Closed walks for free fermions on the infinite Lieb lattice

Each site has one fermion mode, and the number of particles is free. Letters name the sites of a cell, subscripts give the cell's coordinates, and H is the sum of h over all translations. Enclose the ground-state energy per cell, e₀, for
  (a) h = (−2a₀₀†b₀₀ − 2a₀₀†c₀₀ − 3b₀₀†a₁₀ − 3c₀₀†a₀₁ + h.c.)
  (b) h = (−a₀₀†b₀₀ − a₀₀†c₀₀ + b₀₀†a₁₀ + c₀₀†a₀₁ + h.c.) + a₀₀†a₀₀ + 2b₀₀†b₀₀ + 2c₀₀†c₀₀
  (c) h = (a₀₀†b₀₀ + a₀₀†c₀₀ − b₀₀†a₁₀ − c₀₀†a₀₁ + h.c.)

Bounds, including intermediate ones, are rounded outwards (lower ones down, upper ones up). Percentages come from the rounded numbers as printed.

(a) Let T be the one-particle matrix, with traces per cell. Filling its negative levels gives e₀ = (tr T − S)/2, with S = tr |T|. S is bounded through the traces of powers of T, which are sums over closed walks. Here tr T = 0. Applied to each site's unit vector, T, T² and T³ give the nonzero amplitudes (with × marking repeats)
  site a: {−3 ×2, −2 ×2}, {6 ×4, 26}, {−90 ×2, −70 ×2, −18 ×6, −12 ×6}
  site b (and c, in another order): {−3, −2}, {4, 6 ×4, 9, 13}, {−90, −70, −18 ×3, −12 ×3}
Their squared norms add up to tr T² = 26 + 2·13 = 52, tr T⁴ = 820 + 2·410 = 1640 and tr T⁶ = 28808 + 2·14404 = 57616. By Hölder's inequality, √((tr T²)³/tr T⁴) ≤ S ≤ √(n tr T²) for n sites. That is √(52³/1640) ≤ S ≤ √(3·52), or 9.2594 ≤ S ≤ 12.4900.

By the rows' sums of absolute values, every level has a size x between 0 and 10. Sum over the levels a polynomial that is nonnegative there, and whose only odd power is x:
  (x − 4)²(10 − x)(x + 18) = −x⁴ + 228x² − 1568x + 2880, so S ≤ (−1640 + 228·52 + 2880·3)/1568 = 2357/196 ≤ 12.0256
  (x² − 8x + 12)²(x² + 16x + 76) = x⁶ − 92x⁴ + 3760x² − 12288x + 10944, so S ≤ (57616 − 92·1640 + 3760·52 + 10944·3)/12288 = 8443/768 ≤ 10.9935
Finally, e₀ = −S/2.

Hence −5.4968 ≤ e₀ ≤ −4.6297, a gap of 19% of the upper bound's depth below the spectrum's mean (at 0). A grid of wavevectors gives −4.931 (uncertified).

(b) Here tr T = 5. Applied to each site's unit vector, T, T² and T³ give the nonzero amplitudes
  site a: {−1 ×2, 1 ×3}, {−3 ×2, −1 ×4, 3 ×2, 5}, {−12 ×2, −4 ×4, −1 ×6, 1 ×6, 12 ×2, 17}
  site b (and c): {−1, 1, 2}, {−3, −1 ×4, 1 ×2, 3, 6}, {−12, −5 ×4, −1 ×3, 1 ×3, 5 ×2, 12, 18}
So tr T² = 5 + 2·6 = 17, tr T⁴ = 65 + 2·60 = 185 and tr T⁶ = 941 + 2·768 = 2477. By Hölder's inequality, √(17³/185) ≤ S ≤ √(3·17), or 5.1533 ≤ S ≤ 7.1415.

Now x ≤ 5:
  (x − 2)²(5 − x)(x + 9) = −x⁴ + 57x² − 196x + 180, so S ≤ (−185 + 57·17 + 180·3)/196 = 331/49 ≤ 6.7552
  (x² − 5x + 5)²(x² + 10x + 30) = x⁶ − 35x⁴ + 575x² − 1250x + 750, so S ≤ (2477 − 35·185 + 575·17 + 750·3)/1250 = 6.4216
  x(x − 3)²(5 − x)(11x² + 121x + 384) = −11x⁶ + 518x⁴ − 9531x² + 17280x, so S ≥ (11·2477 − 518·185 + 9531·17)/17280 = 7787/1440 ≥ 5.4076
Finally, e₀ = (5 − S)/2.

Hence −0.7108 ≤ e₀ ≤ −0.2038, a gap of 19% of the upper bound's depth below the spectrum's mean (at 5/2). A grid of wavevectors gives −0.562.

(c) Here tr T = 0. Applied to each site's unit vector, T, T² and T³ give the nonzero amplitudes
  site a: {−1 ×2, 1 ×2}, {−1 ×4, 4}, {−5 ×2, −1 ×6, 1 ×6, 5 ×2}
  site b (and c): {−1, 1}, {−1 ×4, 1 ×2, 2}, {−5, −1 ×3, 1 ×3, 5}
So tr T² = 4 + 2·2 = 8, tr T⁴ = 20 + 2·10 = 40 and tr T⁶ = 112 + 2·56 = 224. By Hölder's inequality, √(8³/40) ≤ S ≤ √(3·8), or 3.5777 ≤ S ≤ 4.8990.

Now x ≤ 4:
  (2x − 3)²(4 − x)(x + 7) = −4x⁴ + 139x² − 363x + 252, so S ≤ (−4·40 + 139·8 + 252·3)/363 = 1708/363 ≤ 4.7053
  (2x² − 6x + 3)²(2x² + 12x + 21) = 8x⁶ − 108x⁴ + 594x² − 648x + 189, so S ≤ (8·224 − 108·40 + 594·8 + 189·3)/648 = 2791/648 ≤ 4.3071
  x(x − 2)²(4 − x)(x² + 8x + 18) = −x⁶ + 26x⁴ − 232x² + 288x, so S ≥ (224 − 26·40 + 232·8)/288 = 65/18 ≥ 3.6111
Finally, e₀ = −S/2.

Hence −2.1536 ≤ e₀ ≤ −1.8055, a gap of 19% of the upper bound's depth below the spectrum's mean (at 0). A grid of wavevectors gives −1.916.